Cutting a C₁₂H₁₀ dianion with one pentagon and one heptagon into fragments: lower bounds in the extended Hubbard model

The neutral parent is C₁₂H₁₀, with the SMILES C=C1C=CC2=CC(=C)C=C2C=C1. Its 12 carbons, numbered in that order, have one π orbital each, and the 13 bonds are 1–2–…–8, 9–10–11–12, 2–12, 5–10 and 7–9. The Hamiltonian is H = −Σ tᵢⱼhᵢⱼ + U Σ nᵢ↑nᵢ↓ + V Σ (nᵢ − 1)(nⱼ − 1), where hᵢⱼ = Σσ (c†ᵢσ cⱼσ + h.c.) hops along a bond. The hopping tᵢⱼ is 1.1 on 1–2, 3–4, 5–6, 7–8, 9–10 and 11–12, and 0.9 on the other bonds, with U = 8 and V = 1.5 on the bonds.

We bound E₀, the lowest energy of this finite lattice model with 14 π electrons, using interacting pieces of at most seven atoms.

Bounds are rounded outwards (lower ones down, upper ones up). Gaps and percentages come from the printed numbers.

From above, the best determinant found, with Sᶻ = 1, gives 10.072 and a Lanczos vector of spin 0 over 627,264 determinants gives E₀ ≤ 8.072, with a hopping energy of −10.9. For a lower bound, put xᵢ = nᵢ − 1 and qᵢ = xᵢ²/2. Since Σxᵢ = 2, the on-site terms equal 8Σqᵢ + 8, and any multiple μ(Σxᵢ − 2) can be subtracted. If H is cut into pieces, E₀ is at least the sum of their lowest eigenvalues, each taken over all electron numbers N and spins S (Anderson's bound).

Start with the pentagons and heptagons with linking pieces. A linking piece is a bond that those rings miss, with its neighbours if that makes at most six. Each term is shared equally among those of the four pieces that contain it. Here μ = 3, which leaves a constant of 14. Like pieces share a row.

piece | how many | N, S | energy ≥
−1.1h₁₂ − 0.45(h₂₃ + h₂,₁₂) + 8q₁ + 4(q₂ + q₃ + q₁₂) − 3x₁ − 1.5(x₂ + x₃ + x₁₂) + 1.5x₁x₂ + 0.75(x₂x₃ + x₂x₁₂) | 2 | 5, 1/2 | −1.107
−0.45(h₂₃ + h₂,₁₂ + h₅,₁₀) − 1.1(h₃₄ + h₁₁,₁₂) − 0.9(h₄₅ + h₁₀,₁₁) + 4(q₂ + q₃ + q₅ + q₁₀ + q₁₂) + 8(q₄ + q₁₁) − 1.5(x₂ + x₃ + x₅ + x₁₀ + x₁₂) − 3(x₄ + x₁₁) + 0.75(x₂x₃ + x₂x₁₂ + x₅x₁₀) + 1.5(x₃x₄ + x₄x₅ + x₁₀x₁₁ + x₁₁x₁₂) | 1 | 8, 1 | −3.119
−1.1(h₅₆ + h₉,₁₀) − 0.45(h₅,₁₀ + h₆₇ + h₇₉) + 4(q₅ + q₆ + q₇ + q₉ + q₁₀) − 1.5(x₅ + x₆ + x₇ + x₉ + x₁₀) + 1.5(x₅x₆ + x₉x₁₀) + 0.75(x₅x₁₀ + x₆x₇ + x₇x₉) | 1 | 6, 0 | −2.944

So E₀ ≥ 14 − 2×1.107 − 3.119 − 2.944 = 5.723. The pieces' ground states disagree: ⟨h₂₃⟩ is 0.58 in {2, 3, 4, 5, 10, 11, 12} but 0.75 in {1, 2, 3, 12} (the symmetry-averaged trial state has 0.69), and ⟨q₂⟩ is 0.101 in {2, 3, 4, 5, 10, 11, 12} but 0.205 in {1, 2, 3, 12} (the trial state has 0.169). Moving a little of a term to the piece where it contributes the higher energy raises the sum.

The next table tunes the shares, then adds a free-electron piece that spans the whole graph (its minimum is −Σ|one-electron levels|), and then lets overlapping pieces trade terms Sᵢ·Sⱼ, xᵢxⱼ and longer hops that cancel in the sum. Each entry has its own tuned μ. A piece that lies inside a larger one is dropped.

pieces | how many | atoms in each | equal | tuned | free piece | trades | gap/hopping energy | seconds
bonds | 13 | 2 | 0.19 | 0.41 | 3.34 | 3.34 | 43% | 1.7
stars (an atom and its neighbours) | 10 | 3–4 | 4.87 | 6.44 | 6.44 | 6.49 | 15% | 3.3
connected triples | 18 | 3 | 3.64 | 4.91 | 5.03 | 5.45 | 24% | 3.5
pentagons and heptagons with linking pieces | 4 | 4–7 | 5.73 | 6.61 | 6.61 | 6.69 | 13% | 92
connected sets of four | 26 | 4 | 4.63 | 6.64 | 6.64 | 6.79 | 12% | 15
bonds with all their neighbours | 11 | 4–6 | 5.55 | 7.10 | 7.10 | 7.31 | 7.0% | 20

For the bonds with all their neighbours, the three steps remove 61%, 0% and 8% of the equal shares' gap. The connected sets of four end above the pentagons and heptagons with linking pieces, although the latter have up to seven atoms.

Here is a whole certificate on the bonds with all their neighbours, with the shares from the column “tuned” rounded. Here μ = 2.9, which leaves a constant of 13.8. Four pieces are left with no terms. Copies are images under the symmetry (3↔12, 4↔11, 5↔10, 6↔9). A piece's slack is its mean in the symmetry-averaged trial state less its bound.

piece | copies | N, S | energy ≥ | slack
−0.55(h₁₂ + h₂₃) − 0.35h₂,₁₂ − 0.45h₃₄ + 4(q₁ + q₂) + 4.5q₃ + 1.9q₄ + 0.85q₁₂ − 1.45(x₁ + x₂) − 1.65x₃ − 0.75x₄ − 0.15x₁₂ + 0.75x₁x₂ + 1.2x₂x₃ + 0.3x₂x₁₂ + 0.6x₃x₄ | 2 | 5, 1/2 | −0.929 | 0.116
−0.65h₃₄ − 0.8h₄₅ − 0.7h₅₆ − 0.35h₅,₁₀ + 2.65q₃ + 5.85q₄ + 5.5q₅ + 2.75q₆ + 0.55q₁₀ − 1.1x₃ − 2.05x₄ − 1.95x₅ − x₆ − 0.15x₁₀ + 0.9x₃x₄ + 1.35x₄x₅ + x₅x₆ + 0.6x₅x₁₀ | 2 | 6, 0 | −1.397 | 0.258
−0.1(h₄₅ + h₁₀,₁₁) − 0.15(h₅₆ + h₉,₁₀) − 0.2h₅,₁₀ + 0.25(q₄ + q₁₁) + 1.45(q₅ + q₁₀) + 0.7(q₆ + q₉) − 0.1(x₄ + x₁₁) − 0.6(x₅ + x₁₀) − 0.3(x₆ + x₉) + 0.15(x₄x₅ + x₁₀x₁₁) + 0.35(x₅x₆ + x₉x₁₀) + 0.3x₅x₁₀ | 1 | 8, 0 | −0.403 | 0.072
−0.25h₅₆ − 0.5h₆₇ − 0.55h₇₈ − 0.4h₇₉ + 0.5q₅ + 3.45q₆ + 4(q₇ + q₈) + 1.1q₉ − 0.2x₅ − 1.25x₆ − 1.45(x₇ + x₈) − 0.35x₉ + 0.15x₅x₆ + 1.05x₆x₇ + 0.75x₇x₈ + 0.45x₇x₉ | 2 | 6, 0 | −0.833 | 0.086

So E₀ ≥ 13.8 − 2×0.929 − 2×1.397 − 0.403 − 2×0.833 = 7.079. The slacks of all copies add up to 0.992, which is this certificate's gap up to rounding, and 52% of that lies in the piece on {3, 4, 5, 6, 10} and its image. The best entry in the table of all the cuts gives 7.31 ≤ E₀ ≤ 8.072.